Lowest level of a hexomino with free, hard and attractive walls

A · B C
D E F ·

In the union of these 6 unit squares, a particle has the energy ∫|∇ψ|² + ∮αψ², so that ∂ψ/∂n + αψ = 0 on the boundary. Here α = −1 along the right of A and the bottom of C; α = ∞ (hard, ψ = 0) along the right of F and the top of BC; and α = 0 (free, or Neumann) on every other wall. Bound the lowest eigenvalue λ, in the continuum, and decide its sign. Also bound s = ∫ψ² over the walls with α = −1, for the normalized ground state.

Bounds are rounded outwards (lower ones down, upper ones up). Gaps and the bounds on s come from the printed numbers.

Along a straight run of squares, the energy per unit probability is at least the lowest level of an interval with the same length and end coefficients.

direction | runs | length | α at the ends | level ≥
along x | A | 1 | −1, 0 | −1.440
along x | BC | 2 | 0, 0 | 0
along x | DEF | 3 | 0, ∞ | 0.274
along y | AD | 2 | 0, 0 | 0
along y | BF | 2 | 0, ∞ | 0.616
along y | C | 1 | −1, ∞ | 0
along y | E | 1 | 0, 0 | 0

No square's two runs are cheaper than A's, so slicing gives λ ≥ −1.44.

From above, try a piecewise bilinear ψ with these corner values:

10 19  0  0  0
 9  9  2  0  0
 7  5  3  0  ·

Summed over A to F, ∫|∇ψ|² = (384 + 16 + 0 + 64 + 160 + 40)/6 = 332/3 and ∫ψ² = (5142 + 16 + 0 + 2056 + 886 + 76)/36 = 2044/9. The integral of ψ² is 613/3 where α = −1. So λ ≤ −843/2044 ≤ −0.4124.

Hersch's method gives each shared edge its own number p, and adds p∫ψ² over that edge to the energy on one side and −p∫ψ² on the other, which changes nothing in total. Each square then separates into intervals with these Robin coefficients at their ends (α at walls), and λ is at least the lowest square's level. The table gives each interval's two coefficients and its ground state, with rounded constants and coordinates measured within the square, and adds up the exact levels, each rounded down.

square | x ends: ground state | y ends: ground state | level ≥
A | (0, −1): cosh(1.20x) | (0.98, 0): cos(0.854(1−y)) | −1.440 + 0.729 = −0.711
B | (0, 0.57): cos(0.690x) | (−1.36, ∞): sinh(1.08(1−y)) | 0.476 − 1.161 = −0.685
C | (−0.57, 0): cosh(0.835(1−x)) | (−1, ∞): (1−y) | −0.697
D | (0, 0.93): cos(0.838x) | (0, −0.98): cosh(1.18y) | 0.701 − 1.400 = −0.699
E | (−0.93, 1.49): sinh(0.837(1−x) + 0.64) | (0, 0): 1 | −0.701
F | (−1.49, ∞): sinh(1.27(1−x)) | (0, 1.36): cos(0.957y) | −1.623 + 0.916 = −0.707

Hence λ ≥ −0.711, set by A. Subdividing tightens this. Each row below uses the optimal p on its grid for the lower bound, and Rayleigh–Ritz with piecewise biquadratic functions for the upper one. The best trial state's kinetic energy is 0.730. Graded parts grow as 1:3:5:… from both ends.

parts per side | numbers p | functions | lower | upper | gap/kinetic energy | time
1 | 5 | 31 | −0.707 | −0.592 | 16% | 6 ms
2 equal | 34 | 111 | −0.659 | −0.608 | 7.0% | 10 ms
4 graded | 164 | 415 | −0.631 | −0.616 | 2.1% | 30 ms
8 graded | 712 | 1599 | −0.6221 | −0.6183 | 0.52% | 80 ms
16 graded | 2960 | 6271 | −0.61961 | −0.61864 | 0.13% | 0.4 s

The attraction pulls λ below zero, which the bilinear trial state is the first to prove.

If α = −1 is changed to β, the old ground state shows that the new level is at most −0.61864 + (β + 1)s.

β | lower | upper | hence
−1.5 | −1.5054 | −1.5023 | s ≤ 1.78
−1.1 | −0.7630 | −0.7610 | s ≤ 1.45
−0.9 | −0.4924 | −0.4908 | s ≥ 1.26
−0.5 | −0.10316 | −0.10244 | s ≥ 1.03

The best biquadratic trial state has s = 1.35, with 100.0% along the right of A and <0.1% along the bottom of C.